Resonant atoms and molecules on the kagome bilayer at filling 2

Each site of the infinite kagome bilayer (one layer directly above the other) holds any number of atoms a and molecules b, with n = n_a + 2n_b. A site has 4 in-plane bonds and 1 interlayer bond.
H = −Σ_in-plane K_ij − 3 Σ_interlayer K_ij + Σ u_i, with K_ij = a_i†a_j + ½b_i†b_j + h.c. and u = 10n(n − 1) − 10n_b − (5/2)(b†a² + h.c.).
Bound e, the lowest energy per site at mean density ⟨n⟩ = 2.

Bounds and percentage ranges are rounded outwards (lower ends down, upper ends up). Gaps and other percentages come from the printed numbers.

Anderson's bound writes H as a sum of overlapping cluster Hamiltonians h, each at least its lowest level. A chemical potential handles the density: replacing u by v = u − 14.4n shifts e by −28.8. Each h conserves N = Σ n, so small N can be diagonalized (levels at or near the minimum are rounded down, to certified floors). For the tail of large N, h is bounded by a sum of one-site floors, since ±K_ij ≤ n_i + n_j, and b†a² + h.c. ≤ 4n_b + ¼n_a(n_a − 1) gives u ≥ −(155/8)n + (75/8)n².
An in-plane bond has h = −K₁₂ + (1/7)(v₁ + v₂). For N = 0…7 the lowest levels are 0, −3.057, −5.171, −5.9964, −5.9974, −4.011, −0.839, 3.715. For whole n the floor is (75/56)n² − 5.825n ≥ 5n − 1531/70 on each end, so h ≥ 5N − 1531/35, which is at least −3.7429 from N = 8 on.
An interlayer bond has 3 times the h of an in-plane bond.
So e ≥ 28.8 + 2 × (−5.9974) + 1/2 × (−17.9922) ≥ 7.809.

Trial states bound e from above. The best Gutzwiller product of one-site states that was found has n = 2. On-site energy 8.8763 and hopping 0 give e ≤ 8.877. Products of clusters of 2 sites, holding all the interlayer bonds, give 8.751. A pair gas starts from n = 2 everywhere, each site in its lowest state, with energy 8.8763. Exciting a bond to the normalized first-order correction to its two sites costs Δ = 40.09, with matrix element τ = 1.012 and 3.036 on in-plane and interlayer bonds. Let ψ be the square root of a distribution that excites disjoint bonds with weight y² each, y = 0.025 and 0.075. As ψ ≥ 0 and no off-diagonal element of H is positive, other hops can be dropped, and a bond that is excited with probability w adds at most w(Δ − 2τ/y). The monomer–dimer recursion gives w ≥ 0.0006153 and 0.005566. With 2 and 1/2 bonds per site that adds at most −0.1640, so e ≤ 8.713.

In the table, a cluster's bonds first have equal weights within a class, each with its share of its ends. Then each u, n and bond gets its own weight. The chemical potential is optimized for every entry. Sectors up to the listed N (lower for a row's smaller clusters) are certified one by one, on symmetric states, which hold the lowest level by Perron–Frobenius. Gaps from the reweighted bounds to 8.713 are relative to T = 0.325, the size of the retained hopping energy in the pair gas.
clusters | sites | N ≤ | states in the largest sector | e ≥ (equal) | e ≥ (reweighted) | gap | seconds
bonds | 2, 2 | 18 | 195 | 7.809 | 7.809 | 278% | 0.5
pairs of adjacent bonds of one class + interlayer bonds | 3, 2 | 13 | 844 | 8.067 | 8.110 | 186% | 0.9
triangles + interlayer bonds | 3, 2 | 13 | 298 | 8.124 | 8.146 | 174% | 0.6
4-rings | 4 | 16 | 7227 | 8.439 | 8.439 | 84% | 1

At the optimum the 4-site cluster has N = 8. Thus 8.439 ≤ e ≤ 8.713, and the Gutzwiller bound is too high by 50% to 135% of T.

With the hopping scaled by s, using reweighted 4-rings:
s | e ≥ | Gutzwiller e ≤
1/4 | 8.855 | 8.877
1/2 | 8.790 | 8.877
3/4 | 8.667 | 8.877
5/4 | 7.753 | 8.877
3/2 | 5.622 | 7.382
2 | −0.003 | 2.034
As e is concave in s, the true hopping energy at s = 1 is at least (7.753 − 8.713)/0.25 = −3.84 and at most (8.713 − 8.855)/0.75 < −0.189.